The sixth light-hole miniband of a GaAs/AlGaAs superlattice with ten layers in 47.2 nm

At zero in-plane momentum, a light hole's envelope u(z) has H = −(d/dz) p (d/dz) + V, with p = (38.1/m) meV nm² for a relative mass m. These model layers repeat without end:

layer | material | d (nm) | V (meV) | m
1 | Al0.4Ga0.6As | 1.5 | 200 | 0.13
2 | GaAs | 7 | 0 | 0.09
3 | Al0.3Ga0.7As | 2 | 150 | 0.12
4 | GaAs | 8 | 0 | 0.09
5 | Al0.4Ga0.6As | 1.2 | 200 | 0.13
6 | GaAs | 6 | 0 | 0.09
7 | Al0.2Ga0.8As | 2 | 100 | 0.11
8 | GaAs | 7 | 0 | 0.09
9 | Al0.3Ga0.7As | 2.5 | 150 | 0.12
10 | GaAs | 10 | 0 | 0.09

Enclose miniband 6 for all Bloch vectors, in meV.

All bounds are rounded outwards (lower ones down, upper ones up). Widths, gaps and percentages come from the printed bounds.

A free (Neumann) cut lets u jump, so it can only lower the levels. A hard (Dirichlet) one forces u = 0, and can only raise them. Neither leaves any dependence on the Bloch vector. Cutting all ten interfaces leaves boxes with levels V + p(jπ/d)², from j = 0 if free and j = 1 if hard. Here p ≈ 293.1, 423.33, 317.5, 423.33, 293.1, 423.33, 346.36, 423.33, 317.5, 423.33 and pπ²/d² ≈ 1286, 85.27, 783.4, 65.28, 2009, 116.1, 854.6, 85.27, 501.4, 41.78. Rounded outwards, the free levels start 0, 0, 0, 0, 0, 41, 65 and the hard ones 42, 66, 86, 86, 117, 168, 262.

Cutting through the middles of layers 1, 3, 5, 7 and 9 leaves five wells.

between layers | lowest free levels ≥ | lowest hard levels ≤
1 and 3 | 24.6, 111.4 | 50.5, 204.2
3 and 5 | 19.8, 91.5 | 42.3, 170.3
5 and 7 | 23.2, 122.9 | 67.0, 270.6
7 and 9 | 21.8, 100.4 | 46.9, 189.3
9 and 1 | 16.7, 70.7, 167.4 | 27.7, 111.1, 251.9

Sorted, these put miniband 6 in [70.7, 111.1] and miniband 7 above 91.5, which doesn't separate them.

Each level is certified by a count. A layer's solution with end values u and w gives ⟨H − E⟩ = a(u² + w²) − 2buw, where q = √(|E − V|/p), a = pq cot qd and b = pq/sin qd (hyperbolic if E < V). Adding these forms gives an exact Schur complement, a cyclic matrix in which neighbouring interfaces couple by −b (the last by +b if u is antiperiodic). So the levels below E number Σ ⌊qd/π⌋, over layers with E > V, plus that matrix's negative pivots (Wittrick–Williams).

By Floquet theory the bottom of miniband 6 is the sixth antiperiodic level. At E = 85.3, with p and q unrounded in the later columns:

layer | E − V | q | qd | a | b
1 | −114.7 | 0.6256 | 0.938 | 249.63 | 169.40
2 | 85.3 | 0.4489 | 3.142 | 322492.39 | −322492.44
3 | −64.7 | 0.4514 | 0.903 | 199.71 | 139.07
4 | 85.3 | 0.4489 | 3.591 | 393.92 | −437.36
5 | −114.7 | 0.6256 | 0.751 | 288.47 | 222.71
6 | 85.3 | 0.4489 | 2.693 | −395.11 | 438.43
7 | −14.7 | 0.2060 | 0.412 | 182.87 | 168.38
8 | 85.3 | 0.4489 | 3.142 | 322492.39 | −322492.44
9 | −64.7 | 0.4514 | 1.129 | 176.83 | 103.57
10 | 85.3 | 0.4489 | 4.489 | 43.20 | −194.88

From the interface before layer 1, the diagonal is 292.83, 322742.02, 322692.10, 593.63, 682.39, −106.64, −212.24, 322675.26, 322669.22, 220.03 and the corner entry −194.88. These rounded entries have pivots 293, 322644, 351, 539, 327, −258, 532, 322622, 306, 0.93, of the same signs as the exact ones, so the count is 4 + 1 = 5 and the bottom is above 85.3.

The top of miniband 6 is the sixth periodic level. At E = 86.8:

layer | E − V | q | qd | a | b
1 | −113.2 | 0.6215 | 0.932 | 248.955 | 169.713
2 | 86.8 | 0.4528 | 3.170 | 6820.796 | −6823.489
3 | −63.2 | 0.4462 | 0.892 | 198.804 | 139.488
4 | 86.8 | 0.4528 | 3.623 | 367.388 | −414.390
5 | −113.2 | 0.6215 | 0.746 | 287.916 | 222.978
6 | 86.8 | 0.4528 | 2.717 | −423.868 | 465.198
7 | −13.2 | 0.1952 | 0.390 | 181.894 | 168.859
8 | 86.8 | 0.4528 | 3.170 | 6820.796 | −6823.489
9 | −63.2 | 0.4462 | 1.115 | 175.759 | 104.044
10 | 86.8 | 0.4528 | 4.528 | 35.727 | −194.992

From the interface before layer 1, the diagonal is 284.682, 7069.751, 7019.600, 566.192, 655.304, −135.952, −241.974, 7002.690, 6996.555, 211.486 and the corner entry 194.992. These rounded entries have pivots 285, 6969, 338, 509, 318, −292, 498, 6945, 293, −0.035, of the same signs as the exact ones, so the count is 4 + 2 = 6 and the top is below 86.8.

Bisecting on the same count gives the levels for each choice of cut:

cut at | bottom ≥ | top ≤ | excess over the last row's width | time
every interface | 41 | 168 | 8719% | –
every barrier | 70.7 | 111.1 | 2706% | 1.1 s
middle of layer 1 only | 77.8 | 96.7 | 1213% | 0.2 s on average
middle of layer 2 only | 50.4 | 104.5 | 3657% | –
middle of layer 3 only | 84.86 | 87.88 | 110% | –
middle of layer 4 only | 52.6 | 108.3 | 3768% | –
middle of layer 5 only | 85.30 | 86.83 | 6.3% | –
middle of layer 6 only | 51.2 | 108.2 | 3858% | –
middle of layer 7 only | 84.38 | 87.33 | 105% | –
middle of layer 8 only | 53.3 | 105.6 | 3532% | –
middle of layer 9 only | 79.6 | 94.7 | 949% | –
middle of layer 10 only | 50.0 | 88.4 | 2567% | –
no cut | 85.36 | 86.80 | – | 0.2 s

The free cut in layer 1 loses about 7.6 at the bottom. Adding γu² just after it and subtracting γu² just before it changes nothing in the uncut crystal, but makes the bound 82.70 at γ = −73, 85.34 at γ = −150 and 61.95 at γ = −290 meV nm. These γ are chosen from the uncut crystal's edge state, as about half, once and twice its p(du/dz)/u ≈ −147 there.

With no cut, the bottom is also at most 85.37 and the top at least 86.79, so the width lies in [1.42, 1.44]. Miniband 5 ends in [50.07, 50.08], so the gap below lies in [35.28, 35.30]. Miniband 7 starts in [108.44, 108.45], so the gap above lies in [21.64, 21.66].